Quantum Max Cut on a graph with 7 vertices and 16 edges

On 7 qubits, hᵢⱼ = (1 − SWAPᵢⱼ)/2 projects on a singlet. Bound the top eigenvalue λ of Σ hᵢⱼ over the 16 edges 1–2, 1–3, 1–7, 2–3, 2–4, 2–5, 2–7, 3–4, 3–6, 3–7, 4–5, 4–6, 4–7, 5–6, 5–7, 6–7.

Bounds are rounded outwards (lower ones down, upper ones up). Percentages come from the printed bounds, and the share of λ that the matching achieves is rounded down.

Any state's score bounds λ from below. A maximum cut, {1,2,4,6} | {3,5,7}, misses 1–2, 2–4, 3–7, 4–6, 5–7, and scores 11/2 as a product state. Singlets on the matching 2–5, 3–6, 4–7 leave 1/4 on the other edges, and score 3 + 13/4 = 6.25.

From above, a star of d edges has Σh ≤ (d+1)/2, so the positive parts of 2⟨h⟩ − 1 form a fractional matching. Its dual, yᵢ + yⱼ ≥ 1 with y = 1/2 on every vertex, gives λ ≤ (16 + 3.5)/2 = 9.75.

Squares of Hermitian operators are nonnegative, and expand by h² = h and {hᵢⱼ, hᵢₖ} = (hᵢⱼ + hᵢₖ − hⱼₖ)/2. Images are under (2 3)(5 6).
  (8 − 4(h₁₂ + h₁₃) − 5h₁₇)² = 64 − 30(h₁₂ + h₁₃) − 35h₁₇ − 8h₂₃ − 10(h₂₇ + h₃₇), weight 14
  (10 − 4(h₁₂ + h₂₃ + h₂₅ + h₂₇) − 5h₂₄)² = 100 − 30(h₁₂ + h₂₃ + h₂₅ + h₂₇) − 35h₂₄ − 8(h₁₃ + h₁₅ + h₁₇ + h₃₅ + h₃₇ + h₅₇) − 10(h₁₄ + h₃₄ + h₄₅ + h₄₇), weight 13, 2 images
  (7 − 3(h₂₄ + h₃₄ + h₄₅ + h₄₆ + h₄₇))² = 49 − 15(h₂₄ + h₃₄ + h₄₅ + h₄₆ + h₄₇) − 4.5(h₂₃ + h₂₅ + h₂₆ + h₂₇ + h₃₅ + h₃₆ + h₃₇ + h₅₆ + h₅₇ + h₆₇), weight 7
  (2 − (h₂₅ + h₄₅ + h₅₆ + h₅₇))² = 4 − 1.5(h₂₅ + h₄₅ + h₅₆ + h₅₇) − 0.5(h₂₄ + h₂₆ + h₂₇ + h₄₆ + h₄₇ + h₆₇), weight 285, 2 images
  (8 − 3(h₁₇ + h₅₇ + h₆₇) − 2(h₂₇ + h₃₇) − 4h₄₇)² ≤ 64 − 18(h₁₇ + h₅₇ + h₆₇) − 13(h₂₇ + h₃₇) − 22h₄₇ − 3(h₁₂ + h₁₃ + h₂₅ + h₃₆) − 2h₂₃ − 4(h₂₄ + h₃₄) − 6(h₄₅ + h₄₆) − 4.5h₅₆ (non-edges dropped), weight 14
  (3 − 2(h₂₄ + h₂₅ + h₄₅))² = 9 − 6(h₂₄ + h₂₅ + h₄₅), weight 11, 2 images
The weighted sum is ≥ 0, with constant 14×64 + 2×13×100 + 7×49 + 2×285×4 + 14×64 + 2×11×9 = 7213. Dropping non-edges, each coefficient of −h should reach 956:
  1–2, 1–3: 14×30 + 13×30 + 13×8 + 14×3 = 956
  1–7: 14×35 + 2×13×8 + 14×18 = 950, short by 6
  2–3: 14×8 + 2×13×30 + 7×4.5 + 14×2 = 951.5, short by 4.5
  2–4, 3–4: 13×35 + 13×10 + 7×15 + 285×0.5 + 14×4 + 11×6 = 954.5, short by 1.5 each
  2–5, 3–6: 13×30 + 7×4.5 + 285×1.5 + 14×3 + 11×6 = 957
  2–7, 3–7: 14×10 + 13×30 + 13×8 + 7×4.5 + 285×0.5 + 14×13 = 990
  4–5, 4–6: 13×10 + 7×15 + 285×1.5 + 285×0.5 + 14×6 + 11×6 = 955, short by 1 each
  4–7: 2×13×10 + 7×15 + 2×285×0.5 + 14×22 = 958
  5–6: 7×4.5 + 2×285×1.5 + 14×4.5 = 949.5, short by 6.5
  5–7, 6–7: 13×8 + 7×4.5 + 285×1.5 + 285×0.5 + 14×18 = 957.5
Since h ≤ 1, λ ≤ (7213 + 22)/956 < 7.5680.

Diagonalization certifies 7.08135 ≤ λ ≤ 7.08136. Measured from the lower end, the stars are 38% off and these squares 6.9%. At level k of a hierarchy, a semidefinite program finds the best sum of squares of degree-k polynomials in Paulis or swaps:
  Pauli level 1 (13 moments): λ ≤ 8.7783, 24% off
  swap level 1 (70 moments): λ ≤ 7.2673, 2.6% off
  Pauli level 2 (70 moments): λ ≤ 7.2335, 2.1% off
  swap level 2 (127 moments, 0.5 s): λ ≤ 7.08136, <0.001% off

Uncertified ⟨h⟩ at swap level 1 (in brackets, the top eigenstate), for one edge of each symmetry class: 0.49 (0.35) on 1–2, 0.72 (0.72) on 1–7, 0.43 (0.65) on 2–3, 0.49 (0.32) on 2–4, 0.66 (0.79) on 2–5, 0.14 (0.18) on 2–7, 0.26 (0.19) on 4–5, 0.66 (0.74) on 4–7, 0.75 (0.65) on 5–6, 0.32 (0.34) on 5–7. The relaxation puts 7.826 on the 21 pairs within {1…7}, where a total spin ≥ 1/2 allows (7 − 1)(7 + 3)/8 = 7.5. That constraint alone gives 7.0972, closing 91% of the gap. Summed before rounding, the relaxation puts 4.046 on 1–2, 1–3, 1–7, 2–3, 2–4, 2–7, 3–4, 3–7, 4–7, whose top eigenvalue is ≈ 4.000. That constraint alone gives 7.2654, closing 1% of the gap.

Total spin 7/2 scores 0. For each lower total spin S, the top eigenvalue, and its bound from swap level 1 with ⟨hS²⟩ = S(S+1)⟨h⟩ imposed:
  S = 5/2, irrep [6,1], dimension 7 − 1 = 6: 3.5; bound 3.501
  S = 3/2, irrep [5,2], dimension 21 − 7 = 14: x/2 ≈ 5.809, where x² − 21x + 109 = 0; bound 5.810
  S = 1/2, irrep [4,3], dimension 35 − 21 = 14: 7.081; bound 7.091
Only S = 1/2 has a bound reaching λ.

By the printed squares alone, the matching achieves 6.25/7.5680 ≥ 82.5% of λ.